Temple's bound with a proved gap for a 15-site piece of the square lattice in the Hubbard model

The sites, with one orbital each, lie on a square grid:

                 1   2
 3   4   5   6   7   8   9
10  11      12      13  14
            15

The 17 nearest-neighbour bonds are 1–2, 3–4–…–9, 10–11, 13–14, 1–7, 2–8, 3–10, 4–11, 6–12, 8–13, 9–14 and 12–15. The Hamiltonian is H = −t Σ hᵢⱼ + U Σ nᵢ↑nᵢ↓, where hᵢⱼ = Σσ (c†ᵢσ cⱼσ + h.c.) hops along a bond. Here t = 1 and U = 4, so energies are in units of t.

With five electrons and total spin 3/2, this finite lattice model has 17,472 multiplets, with energies E₀ ≤ E₁ ≤ …. We bound E₀ from both sides, using only products of the Hamiltonian with vectors.

Bounds are rounded outwards: lower ones (including Temple's ρ) down, and upper ones (the mean energies) up. Differences and percentages come from the printed numbers.

Temple's inequality says that a state with mean energy m and variance σ² gives E₀ ≥ m − σ²/(ρ − m), provided that m < ρ ≤ E₁. It follows from ⟨(H − E₀)(H − ρ)⟩ ≥ 0. A Ritz value for E₁ is an upper bound, so it can't serve as ρ. But the repulsion is positive, so no level Eⱼ falls as U grows, and at U = 0 all are known. The one-electron levels are ±2.5545, ±2.1924, ±1.7647, ±1.3322, ±0.8226, ±0.3198 and 0 (three times). Listing their occupations from the lowest up, the free quartets begin:

level | occupations | energy
E₀ | 2111 | −10.3983
E₁ | 1211 | −10.0362
E₂ | 21101 | −9.8887
E₃ | 1121 | −9.6085
E₄ | 12101 | −9.5266
E₅ | 21011 | −9.4562

The free E₁ gives ρ = −10.037, but at U = 4 the best trial state has m = −9.665143, which is above it. So start from E₄ ≥ −9.527 and raise U in steps, with the start and the steps planned from the numerical low spectrum up to the final U. Eⱼ ≥ x means that at most j levels lie below x, so finding i of them in a window under x leaves at most j − i below the window, there and at all larger U. Residuals verify each value to 10⁻⁴ (0.2 s in all, without the planning).

U | known | eigenvalues found below that | conclusion
0.25 | E₄ ≥ −9.527 | −9.5390 | E₃ ≥ −9.540
1.9 | E₃ ≥ −9.540 | −9.5461 | E₂ ≥ −9.547
2.9 | E₂ ≥ −9.547 | −9.5549 | E₁ ≥ −9.555

So ρ = −9.555 is valid at U = 4, whereas such a chain from E₂ or E₃ is estimated to end near −9.90 or −9.62. The trial states are Lanczos vectors grown from the free ground quartet, which has Σ⟨nᵢ↑nᵢ↓⟩ = 0.0268 + 0.0259 + 2×0.0008 + 0.0033 + 0.0042 + 0.0289 + 0.0541 + 0.0897 + 2×0.0216 + 0.0004 + 0.0049 + 0.0174 + 0.0003 = 0.3007, and so m ≈ −10.3983 + 4×0.3007. The tridiagonal matrix begins with −9.20, −1.43, −3.09, −2.57, −2.65 on its diagonal and 1.83, 2.32, 2.68, 3.27 beside it. Lehmann's bound is Temple's for the vector of the same Krylov space that makes it highest. Widths are shares of the 0.470 that m gains in all.

Lanczos steps | m ≥ E₀ | σ² | ρ − m | Temple | width | Lehmann | width
0 | −9.195 | 3.36 | −0.360 | no bound | – | no bound | –
1 | −9.6067 | 0.258 | 0.0517 | −14.6 | 1062% | −14.4 | 1020%
2 | −9.650 | 0.0516 | 0.095 | −10.20 | 117% | −10.11 | 98%
3 | −9.6587 | 0.0158 | 0.1037 | −9.82 | 34% | −9.78 | 26%
4 | −9.661 | 0.00544 | 0.106 | −9.713 | 11% | −9.697 | 7.7%
6 | −9.6633 | 0.00217 | 0.1083 | −9.684 | 4.4% | −9.6713 | 1.7%
8 | −9.6642 | 0.00155 | 0.1092 | −9.679 | 3.1% | −9.6678 | 0.77%
10 | −9.6647 | 0.000936 | 0.1097 | −9.6733 | 1.8% | −9.6666 | 0.40%
12 | −9.664999 | 0.000342 | 0.109999 | −9.6682 | 0.68% | −9.66585 | 0.18%
15 | −9.66510 | 0.000087 | 0.11010 | −9.66590 | 0.17% | −9.66535 | 0.053%
20 | −9.665143 | 0.000015 | 0.110143 | −9.66528 | 0.029% | −9.665180 | 0.0079%

Taking E₀ ≈ −9.665143, after three steps the upper bound is off by 0.0064 and Temple's by 0.15. The inequality allows the admixed states to sit at ρ, 0.110 above E₀, while their typical excitation energy σ²/(m − E₀) is 0.0158/0.0064 ≈ 2.5. The numerical E₁ ≈ −9.456 in place of ρ would narrow Temple's last bracket by a factor of 1.90. Temple's last bound is −9.66528, and Lehmann's best gives −9.665180 ≤ E₀ ≤ −9.665143. This quartet is nondegenerate, with the next at least 0.110143 higher.